Driven two-photon Jaynes–Cummings model with a Kerr term: which of two sectors lies lower

A doublet (σz = ±1, σ₊ = σ₋† = |↑⟩⟨↓|) couples to an untruncated oscillator a. In units of a's quantum,
H = a†a + 0.1σz + 0.05a†²a² + 0.2(a²σ₊ + a†²σ₋) + (σ₊ + σ₋).
E₁ is the lowest energy among the states that H connects to |0,↓⟩ (no quanta), and E₂ the same for |1,↓⟩. Enclose E₂ − E₁.

Bounds are rounded outwards (lower ones down, upper ones up), and pivots are rounded down. Gaps come from the printed numbers.

First sector. a²σ₊ annihilates |0,↓⟩, and σ₊ and a†²σ₋ alternately generate |0,↓⟩, |0,↑⟩, |2,↓⟩, |2,↑⟩, |4,↓⟩, …. In this chain d(n) = ⟨n|H|n⟩ and β(n) = ⟨n−1|H|n⟩², counting sites from 0.
|2j,↓⟩: d(2j) = 2j − 0.1 + 0.05(2j)(2j−1) = 0.2j² + 1.9j − 0.1, β(2j) = 0.04(2j)(2j−1).
|2j,↑⟩: d(2j+1) = 2j + 0.1 + 0.05(2j)(2j−1) = 0.2j² + 1.9j + 0.1, β(2j+1) = 1.
Thus d = −0.1, 0.1, 2, 2.2, 4.5, 4.7, 7.4, 7.6, … and β = 0, 1, 0.08, 1, 0.48, 1, 1.2, 1, ….

Second sector. a²σ₊ annihilates |1,↓⟩, and σ₊ and a†²σ₋ alternately generate |1,↓⟩, |1,↑⟩, |3,↓⟩, |3,↑⟩, |5,↓⟩, ….
|2j+1,↓⟩: d(2j) = (2j+1) − 0.1 + 0.05(2j+1)(2j) = 0.2j² + 2.1j + 0.9, β(2j) = 0.04(2j+1)(2j).
|2j+1,↑⟩: d(2j+1) = (2j+1) + 0.1 + 0.05(2j+1)(2j) = 0.2j² + 2.1j + 1.1, β(2j+1) = 1.
Thus d = 0.9, 1.1, 3.2, 3.4, 5.9, 6.1, 9, 9.2, … and β = 0, 1, 0.24, 1, 0.8, 1, 1.68, 1, ….

In the first sector, ψ = (20, −18, 2, −1) has Σψ² = 729 and Σdψ² = −40 + 32.4 + 8 + 2.2 = 2.6, and the links subtract 2(360√1 + 36√0.08 + 2√1) ≥ 744.36, so ⟨H⟩ ≤ (2.6 − 744.36)/729 ≤ −1.017. For any weight q > 0, a link can lower the energy by at most qψ(n)² + (β/q)ψ(n−1)², by a completed square. So H ≥ diag R, with R(n) = d(n) − q(n) − β(n+1)/q(n+1) and q(0) = 0. In the second sector, q(2j) = 0.8(2j+1) and q(2j+1) = 3.2 give, for n ≥ 1,
R(2j) = 0.2j² + 2.1j + 0.9 − 0.8(2j+1) − 0.3125 = 0.2j² + 0.5j − 0.2125,
R(2j+1) = 0.2j² + 2.1j + 1.1 − 3.2 − 0.05(2j+2) = 0.2j² + 2j − 2.2.
Beyond site 3, R(n) ≥ R(4) = 1.5875 ≥ x = −0.044, so there the pivots of H − x, eliminated inwards by p(n) = d(n) − x − β(n+1)/p(n+1), are at least q(n). From q(4) = 4, rounding down:
p(3): 3.444 − 0.8/4 → 3.244
p(2): 3.244 − 1/3.244 → 2.935
p(1): 1.144 − 0.24/2.935 → 1.062
p(0): 0.944 − 1/1.062 → 0.002
All are positive, so E₂ ≥ −0.044 > −1.017 ≥ E₁.

Conversely, for E₂, ψ = (20, −19, 3, −1) has Σψ² = 771 and Σdψ² = 360 + 397.1 + 28.8 + 3.4 = 789.3, and the links subtract 2(380√1 + 57√0.24 + 3√1) ≥ 821.84, so ⟨H⟩ ≤ (789.3 − 821.84)/771 ≤ −0.042. For E₁, q(2j) = 1.25(2j) and q(2j+1) = 2.5 give
R(2j) = 0.2j² + 1.9j − 0.1 − 1.25(2j) − 0.4 = 0.2j² − 0.6j − 0.5,
R(2j+1) = 0.2j² + 1.9j + 0.1 − 2.5 − 0.032(2j+1) = 0.2j² + 1.836j − 2.432.
Beyond site 3, R(n) ≥ R(4) = −0.9 ≥ x = −1.02, and from q(4) = 5:
p(3): 3.22 − 0.48/5 → 3.124
p(2): 3.02 − 1/3.124 → 2.699
p(1): 1.12 − 0.08/2.699 → 1.09
p(0): 0.92 − 1/1.09 → 0.002
Hence 0.973 ≤ E₂ − E₁ ≤ −0.042 + 1.02 = 0.978.

With more digits, and the two gaps' sum relative to the splitting of about 0.976:
last site kept | E₁ | E₂ | both gaps/splitting | decided | time
1 | [−1.020, −1.004] | [−0.052, −0.004] | 0.066 | yes | 4 ms
2 | [−1.0189, −1.0170] | [−0.0427, −0.0390] | 0.0057 | yes | 5 ms
3 | [−1.018446, −1.018398] | [−0.04265, −0.04241] | 3.0e-4 | yes | 6 ms
4 | [−1.0184446, −1.0184410] | [−0.0425716, −0.0425627] | 1.3e-5 | yes | 5 ms
So 0.975869 ≤ E₂ − E₁ ≤ 0.975882 from the last row, against 1 without the coupling. The last row's upper states have ⟨a†a⟩ ≈ 0.0110 and ⟨σz⟩ ≈ −0.089, against ⟨a†a⟩ ≈ 1.03 and ⟨σz⟩ ≈ −0.070 (uncertified).

With the couplings scaled by λ:
λ | E₂ − E₁
0.25 | [0.998, 0.999]
0.5 | [0.994, 0.995]
0.75 | [0.986, 0.987]
1 | [0.975, 0.976]
1.25 | [0.962, 0.963]
1.5 | [0.947, 0.948]
2 | [0.909, 0.910]